Completing the square for a sextic potential in two dimensions

(a) A particle in two dimensions has H = −∇² + V with V = 9r⁶ (ħ²/2m = 1). E₀ is its lowest energy. Bound E₀ from below by factorizing H, and from above by a trial state.
(b) E₀ is its lowest energy with angular momentum ℓ = 1. The rest is as in (a).
(c) E₀ is its lowest energy with angular momentum ℓ = 2. The rest is as in (a).

Bounds are rounded outwards (lower ones down, upper ones up). Gaps, and the percentages by which bounds miss, come from the rounded numbers as printed.

(a) The ground state has no node, so work among radial states. Here ∇²ψ = ψ″ + ψ′/r, with weight r.

For real W(r), integrating ‖ψ′ + Wψ‖² by parts gives H = A†A + U, with A = d/dr + W and U = V + div W − W², where div W = W′ + W/r (it is enough to treat ψ that vanish near r = 0). As A†A ≥ 0, E₀ ≥ inf U, and a number lies under U if the difference can be written with no negative term.

With W = ar, U = 9r⁶ − a²r² + 2a, and inf U is largest near a = 2.28. For W = 2r,
  div W = 4 and W² = 4r²
  U = 9r⁶ − 4r² + 4
  U − 23/8 = 9r⁶ − 4r² + 9/8 = (r² − 1/3)²(9r² + 4) + 2(r² − 7/12)² ≥ 0
so E₀ ≥ 23/8 = 2.875.

With W = br³ + ar, U = (9 − b²)r⁶ − 2abr⁴ + (4b − a²)r² + 2a, and inf U is largest near a = 2.15 and b = 1.73. For W = 7r³/4 + 43r/20,
  div W = 7r² + 43/10 and W² = 49r⁶/16 + 301r⁴/40 + 1849r²/400
  U = 95r⁶/16 − 301r⁴/40 + 951r²/400 + 43/10
  U − 64/15 = 95r⁶/16 − 301r⁴/40 + 951r²/400 + 1/30 = (95/16)r²(r² − 13/20)² + (31/160)(r² − 2/5)² + 153r²/6400 + 7/3000 ≥ 0
so E₀ ≥ 64/15 > 4.266.

Upper bound. The mean energy of any trial state is at least E₀. The state ψ = e^(−ar²/2) has ⟨rⁿ⁺²⟩/⟨rⁿ⟩ = (n + 2)/(2a), and kinetic energy a. So ⟨H⟩ = a + 54/a³, which has a minimum near a = 3.57, and a = 4 gives E₀ ≤ 4 + 27/32 = 155/32 < 4.844.

A more flexible state does better. Take ψ = (1 + 2r²)φ with φ = e^(−8r²/3), so that ψ′/φ = −32r³/3 − 4r/3. Averaging over the normalized φ², ⟨rⁿ⁺²⟩/⟨rⁿ⟩ = 3(n + 2)/32, so ⟨r²⟩ = 3/16, ⟨r⁴⟩ = 9/128, ⟨r⁶⟩ = 81/2048, ⟨r⁸⟩ = 243/8192 and ⟨r¹⁰⟩ = 3645/131072. Then
  norm = ⟨4r⁴ + 4r² + 1⟩ = 9/32 + 3/4 + 1 = 65/32
  kinetic = ⟨1024r⁶/9 + 256r⁴/9 + 16r²/9⟩ = 9/2 + 2 + 1/3 = 41/6
  potential = ⟨36r¹⁰ + 36r⁸ + 9r⁶⟩ = 32805/32768 + 2187/2048 + 729/2048 = 79461/32768
and E₀ ≤ (41/6 + 79461/32768)/(65/32) < 4.558.

So 4.266 ≤ E₀ ≤ 4.558, a gap of 6.5% of the zero-point energy. Numerically (uncertified) E₀ ≈ 4.5196. On the same scale the lower bounds 2.875 and 4.266 miss it by 36% and 5.6%, and the upper bounds 4.844 and 4.558 by 7.2% and 0.85%. In the numerical state, and for the last W, ⟨A†A⟩ makes up 4% of E₀ − 64/15 and ⟨U − 64/15⟩ the other 96%.

(b) Writing ψ = re^(iθ)f(r) makes f a radial function in 4 dimensions, with ∇²f = f″ + 3f′/r and weight r³.

For real W(r), integrating ‖f′ + Wf‖² by parts gives H = A†A + U, with A = d/dr + W and U = V + div W − W², where div W = W′ + 3W/r (it is enough to treat f that vanish near r = 0).

With W = ar, U = 9r⁶ − a²r² + 4a, and inf U is largest near a = 3.22. For W = 3r,
  div W = 12 and W² = 9r²
  U = 9r⁶ − 9r² + 12
  U − 17/2 = 9r⁶ − 9r² + 7/2 = 9r²(r² − 3/5)² + (54/5)(r² − 17/30)² + 4/125 ≥ 0
so E₀ ≥ 17/2 = 8.5.

With W = br³ + ar, U = (9 − b²)r⁶ − 2abr⁴ + (6b − a²)r² + 4a, and inf U is largest near a = 2.63 and b = 1.73. For W = 7r³/4 + 21r/8,
  div W = 21r²/2 + 21/2 and W² = 49r⁶/16 + 147r⁴/16 + 441r²/64
  U = 95r⁶/16 − 147r⁴/16 + 231r²/64 + 21/2
  U − 21/2 = 95r⁶/16 − 147r⁴/16 + 231r²/64 = (95/16)r²(r² − 147/190)² + 21r²/380 ≥ 0
so E₀ ≥ 21/2 = 10.5.

Upper bound. The state f = e^(−ar²/2) has ⟨rⁿ⁺²⟩/⟨rⁿ⟩ = (n + 4)/(2a), and kinetic energy 2a. So ⟨H⟩ = 2a + 216/a³, which has a minimum near a = 4.24, and a = 4 gives E₀ ≤ 8 + 27/8 = 91/8 < 11.38.

A more flexible state does better. Take f = (1 + 3r²)φ with φ = e^(−3r²), so that f′/φ = −18r³. Averaging over the normalized φ², ⟨rⁿ⁺²⟩/⟨rⁿ⟩ = (n + 4)/12, so ⟨r²⟩ = 1/3, ⟨r⁴⟩ = 1/6, ⟨r⁶⟩ = 1/9, ⟨r⁸⟩ = 5/54 and ⟨r¹⁰⟩ = 5/54. Then
  norm = ⟨9r⁴ + 6r² + 1⟩ = 3/2 + 2 + 1 = 9/2
  kinetic = ⟨324r⁶⟩ = 36
  potential = ⟨81r¹⁰ + 54r⁸ + 9r⁶⟩ = 15/2 + 5 + 1 = 27/2
and E₀ ≤ (36 + 27/2)/(9/2) = 11.

So 10.50 ≤ E₀ ≤ 11.00, a gap of 4.6% of the height above the bottom of the well. Numerically (uncertified) E₀ ≈ 10.909. On the same scale the lower bounds 8.50 and 10.50 miss it by 22% and 3.7%, and the upper bounds 11.38 and 11.00 by 4.3% and 0.83%. In the numerical state, and for the last W, ⟨A†A⟩ makes up 4% of E₀ − 21/2 and ⟨U − 21/2⟩ the other 96%.

(c) Writing ψ = r²e^(2iθ)f(r) makes f a radial function in 6 dimensions, with ∇²f = f″ + 5f′/r and weight r⁵.

For real W(r), integrating ‖f′ + Wf‖² by parts gives H = A†A + U, with A = d/dr + W and U = V + div W − W², where div W = W′ + 5W/r (it is enough to treat f that vanish near r = 0).

With W = ar, U = 9r⁶ − a²r² + 6a, and inf U is largest near a = 3.95. For W = 4r,
  div W = 24 and W² = 16r²
  U = 9r⁶ − 16r² + 24
  U − 47/3 = 9r⁶ − 16r² + 25/3 = 9r²(r² − 2/3)² + 12(r² − 5/6)² ≥ 0
so E₀ ≥ 47/3 > 15.66.

Upper bound. The state f = e^(−ar²/2) has ⟨rⁿ⁺²⟩/⟨rⁿ⟩ = (n + 6)/(2a), and kinetic energy 3a. So ⟨H⟩ = 3a + 540/a³, which has a minimum near a = 4.82, and a = 5 gives E₀ ≤ 15 + 108/25 = 483/25 = 19.32.

A more flexible state does better. Take f = (1 + 10r²/3)φ with φ = e^(−10r²/3), so that f′/φ = −200r³/9. Averaging over the normalized φ², ⟨rⁿ⁺²⟩/⟨rⁿ⟩ = 3(n + 6)/40, so ⟨r²⟩ = 9/20, ⟨r⁴⟩ = 27/100, ⟨r⁶⟩ = 81/400, ⟨r⁸⟩ = 729/4000 and ⟨r¹⁰⟩ = 15309/80000. Then
  norm = ⟨100r⁴/9 + 20r²/3 + 1⟩ = 3 + 3 + 1 = 7
  kinetic = ⟨40000r⁶/81⟩ = 100
  potential = ⟨100r¹⁰ + 60r⁸ + 9r⁶⟩ = 15309/800 + 2187/200 + 729/400 = 5103/160
and E₀ ≤ (100 + 5103/160)/7 = 21103/1120 < 18.85.

So 15.66 ≤ E₀ ≤ 18.85, a gap of 17% of the height above the bottom of the well. Numerically (uncertified) E₀ ≈ 18.744. On the same scale the lower bound misses it by 16%, and the upper bounds 19.32 and 18.85 by 3.1% and 0.57%. In the numerical state, ⟨A†A⟩ makes up 18% of E₀ − 47/3 and ⟨U − 47/3⟩ the other 82%.